Weighted clusters for the transverse-field Ising antiferromagnet on the simplex-decorated kagome lattice, J = (1, 1, 1, 1), h = 1

Spins 1/2 with Pauli matrices X, Y, Z sit on the infinite kagome lattice with every site replaced by a fully connected group of sites, one for each of its bonds. Its 2D cell has twelve sites (A1 to A12), and A6(−1,1) is A6 shifted by (−1,1) cells. Each cell's 24 bonds form four symmetry classes:
class 1, J₁ = 1: A1–A3, A2–A5, A4–A8, A6–A12, A7–A10, A9–A11 (making dimers)
class 2, J₂ = 1: A1–A5, A2–A3, A4–A6, A7–A9, A8–A12, A10–A11 (making dimers)
class 3, J₃ = 1: A1–A2, A3–A5, A4–A12, A6–A8, A7–A11, A9–A10 (making dimers)
class 4, J₄ = 1: A1–A7, A2–A6(−1,1), A3–A4, A5–A9(0,1), A8–A10, A11–A12(−1,0) (making dimers)
H = Σ J ZᵢZⱼ − h Σ Xᵢ counts each bond once, with h = 1. Bound the ground-state energy per site, e.

Bounds are rounded outwards (lower ones down, upper ones up), and a tiny safety margin can shift even round values. Gaps and percentages come from the printed numbers.

Let z₁, z₂, z₃, z₄ be the means of ⟨ZZ⟩ over each class and x that of ⟨X⟩ over the sites. Then e = 0.5 z₁ + 0.5 z₂ + 0.5 z₃ + 0.5 z₄ − x. A site's X term anticommutes with its half of its bonds, of norm 2. Their squares add, so e ≥ −√(1² + 2²) ≥ −2.2361.

Any state bounds e from above. These repeat a unit along the given cell vectors, perhaps with commuting or disjoint gates on top, so that interval arithmetic can evaluate them on the infinite lattice.
optimized unit | repeated by | e ≤
twelve unentangled spins | (1,0) (0,1) | −1.25 + 10⁻⁶
twelve spins with 24 commuting gates exp(−iθSᶻSᶻ), one a bond, in local axes | (1,0) (0,1) | −1.2797
two 12-site clusters | (1,0) (1,−2) | −1.2908
one 12-site cluster joined by three 4-site gates | (1,0) (0,1) | −1.3135

For Anderson's cluster bound, spread one cell's total couplings, 6 for z₁, 6 for z₂, 6 for z₃, 6 for z₄ and −12 for x, over the matching terms in a cluster, to make an operator W. Averaged over its symmetry copies, ⟨W⟩ = 12e in the ground state, so e ≥ λ/12 for its lowest eigenvalue λ. The weights can be tuned, and other terms added with weights that cancel over equivalent places, since neither changes that average. These are five of 36 clusters tried with tuned weights, each the best trade-off of bound and simplicity in its size range, except IV, picked as a weaker contrast:
I, a class-1 bond with its four neighbours: A1, A3, A2, A5, A4, A7
II, a tetrahedron with its four neighbours: A1, A2, A3, A5, A4, A7, A9(0,1), A6(−1,1)
III, a class-1 bond with its four neighbours and four further sites: A1, A3, A2, A5, A4, A7, A9(0,1), A6(−1,1), A6, A9
IV, a class-4 bond with its six neighbours and two further sites: A1, A7, A3, A10, A2, A11, A5, A9, A12(−1,0), A6(−1,1)
V, a hexagon with its six neighbours: A1, A3, A4, A8, A10, A7, A2, A5, A6, A9, A11, A12

The table has certified lower bounds on e, with the number of free weights in brackets. The gap is from a row's best bound to the best trial state's energy, relative to that energy's magnitude, 1.3135.
cluster | sites | bonds by class | equal weights | tuned weights | added pair terms | added three-site terms | gap | seconds
I | 6 | 2+2+2+2 | −1.4117 | −1.3736 (3) | −1.3637 (5) | −1.3634 (12) | 3.8% | 0.2
II | 8 | 2+2+2+4 | −1.3961 | −1.3479 (1) | none free | none free | 2.6% | 0.4
III | 10 | 2+4+2+4 | −1.7339 | −1.3475 (7) | −1.3441 (28) | −1.3434 (140) | 2.3% | 43
IV | 10 | 4+4+4+3 | −1.4117 | −1.3557 (8) | −1.3435 (25) | −1.3427 (102) | 2.2% | 16
V | 12 | 6+6+6+3 | −1.4254 | −1.3478 (2) | −1.3427 (4) | not run | 2.2% | 4
On IV, tuned weights close 57% of the gap from −1.4117, added pair terms 12% and added three-site terms 0.81%.

Number the sites of II from 1 to 8. Each row's terms share its weight evenly.
for | terms | equal weight | mean in a ground state of that W | tuned weight
z₁ | 1–3, 2–4 | 6 | −0.257 | 6
z₂ | 1–4, 2–3 | 6 | −0.257 | 6
z₃ | 1–2, 3–4 | 6 | −0.257 | 6
z₄ | 1–6, 2–8, 3–5, 4–7 | 6 | −0.522 | 6
x | 1, 2, 3, 4 | −6 | 0.651 | −11
x | 5, 6, 7, 8 | −6 | 0.847 | −1
Equal weights let x be 0.651 on site 1 but 0.847 on the equivalent site 5. Tuning gives these two terms the weights −2.8 and −0.25, and both means become 0.722 in a mixture of the tuned W's lowest states. With these rounded weights, interval Cholesky factorization proves W ≥ −16.1748, so e ≥ −1.3479.

The best lower bound is the table's entry for IV with added three-site terms, whose certificate isn't printed. So −1.3427 ≤ e ≤ −1.3135, which is 0.0635 to 0.0927 below the unentangled state's −1.25. Diagonalizing 12 sites with periods (1,0) (0,1) gives an uncertified −1.3381.
uncertified mean | optimum of cluster IV | best trial state | difference × coefficient in e
z₁ | −0.2584 | −0.1808 | 0.0388
z₂ | −0.2584 | −0.2052 | 0.0266
z₃ | −0.1400 | −0.2053 | −0.0327
z₄ | −0.5788 | −0.4643 | 0.0573
x | 0.7248 | 0.7858 | −0.0610
The last column adds up to 0.0290, which differs from cluster IV's gap of 0.0292 owing to rounding.

Retuning cluster III, without added terms, at other values of h gives these bounds, beside some of its uncertified means:
h | e ≥ | x
0.25 | −1.0164 | 0.14
0.5 | −1.0733 | 0.33
0.75 | −1.1854 | 0.56
1.25 | −1.5402 | 0.81
1.5 | −1.7500 | 0.86
2 | −2.1969 | 0.92
Used as a trial state at another h, the original ground state has energy e + (−x)(h − 1), which can't be below that row's bound. Since e ≤ −1.3135, h = 1.5 gives x ≤ (−1.7500 + 1.3135)/(−0.5) ≤ 0.873 and h = 0.75 gives x ≥ (−1.1854 + 1.3135)/0.25 ≥ 0.512.